Certified correlations of a spin-(½, 1, ½, ½, ½) Heisenberg strip with five sites and one triangle per cell

Each cell n ∈ ℤ has spins aₙ, bₙ, cₙ, dₙ and fₙ of lengths ½, 1, ½, ½ and ½ (ħ = 1), and

H = Σₙ [aₙ·bₙ + aₙ·cₙ + aₙ·dₙ + bₙ·fₙ + fₙ·bₙ₊₁ + cₙ·dₙ].

Bound the mean of O = aₙ·aₙ₊₁, averaged over n, in every ground state, and then other correlations.

Bounds, including those on probabilities, are rounded outwards (lower ones down, upper ones up). Widths and probabilities come from the printed bounds.

The spectrum of O runs from −0.75 to 0.25. A matrix-product state of bond dimension χ = 48 has energy at most U = −3.0273 per cell. A ground state of H is a trial state for H + tΣₙO, so if that operator's energy is at least L(t), then t⟨O⟩ ≥ L(t) − U.

For t = 1, that operator is the sum of the translates of

K = 0.5 a₁·b₁ + 0.5 a₂·b₂ + a₁·c₁ + a₁·d₁ + b₁·f₁ + f₁·b₂ + c₁·d₁ + a₁·a₂.

The lowest sectors of K begin at −3.123 for total spin ½, −3.064 for 3/2 and −2.486 for 5/2. The lowest is a root of 8λ³ + 46λ² + 73λ + 23. So ⟨O⟩ ≥ (−3.123 + 3.0273)/1 ≥ −0.096.

Averaged over translations, any state's density matrix on the consecutive sites a₁, b₁, c₁, d₁, f₁, a₂, b₂, c₂, d₂, f₂ (written a₁…f₂) has equal marginals on its first and last five spins. Minimizing the energy over all such matrices, at round values of t picked with hindsight from the optimization below, gives:

t | L(t) | ⟨O⟩
−20 | −8.010 | ≤ 0.250
−10 | −5.519 | ≤ 0.250
−5 | −4.284 | ≤ 0.252
0.5 | −3.104 | ≥ −0.154
1 | −3.123 | ≥ −0.096
2 | −3.792 | ≥ −0.383

With t optimized for each side, and shown rounded, the interval is as follows. Each row rests on separate certificates, which are not printed. Widths are fractions of the operator's spectral range.

best cluster tried of each length, by L(0) | L(0) | best t (lower, upper) | ⟨O⟩ | width | time
each of a₁…b₂, a₁…c₂, a₁…d₂ and a₁…f₂ | −3.156 | 0.889, −13 | −0.093 to 0.25 | 34% | 0.5 s, 0.4 s, 0.7 s and 2 s

Without any U, a₁…f₂ allows −0.75 to 0.25; with U = −1.87499 (χ = 1), −0.75 to 0.25; with U = −2.688 (χ = 2), −0.409 to 0.25; with U = −2.99 (χ = 4), −0.133 to 0.25.

The same method bounds other means. The last two columns, from the density matrix that gives L(0) and from the trial state, are uncertified.

operator | spectral range | proved on a₁…f₂ | width | at L(0) | trial state
aₙ·bₙ | 1.5 | −1 to −0.777 | 15% | −0.962 | −0.937
aₙ·cₙ | 1 | −0.329 to 0.217 | 55% | 0.000 | 0.000
bₙ·fₙ | 1.5 | −0.950 to −0.347 | 40% | −0.722 | −0.666
fₙ·bₙ₊₁ | 1.5 | −0.950 to −0.347 | 40% | −0.722 | −0.675
cₙ·dₙ | 1 | −0.75 to −0.493 | 26% | −0.750 | −0.750
fₙ·aₙ₊₁ | 1 | 0.101 to 0.25 | 15% | 0.222 | 0.213
aₙ·fₙ | 1 | 0.101 to 0.25 | 15% | 0.222 | 0.213
bₙ·aₙ₊₁ | 1.5 | −0.721 to 0.012 | 49% | −0.377 | −0.282
aₙ·aₙ₊₁ | 1 | −0.093 to 0.25 | 34% | 0.146 | 0.118

These averages over n have consequences. The spins aₙ and bₙ are entangled for at least some n, as −0.777 < −0.5, the limit for separable states. The spins bₙ and fₙ add up to ½ with mean probability 56.4 to 96.7%. The spins fₙ and bₙ₊₁ add up to ½ with mean probability 56.4 to 96.7%. The spins cₙ and dₙ are entangled for at least some n, as −0.493 < −0.25, and form a singlet with mean probability 74.3 to 100.0%. The signs of ⟨aₙ·cₙ⟩, ⟨bₙ·aₙ₊₁⟩ and ⟨aₙ·aₙ₊₁⟩ stay open.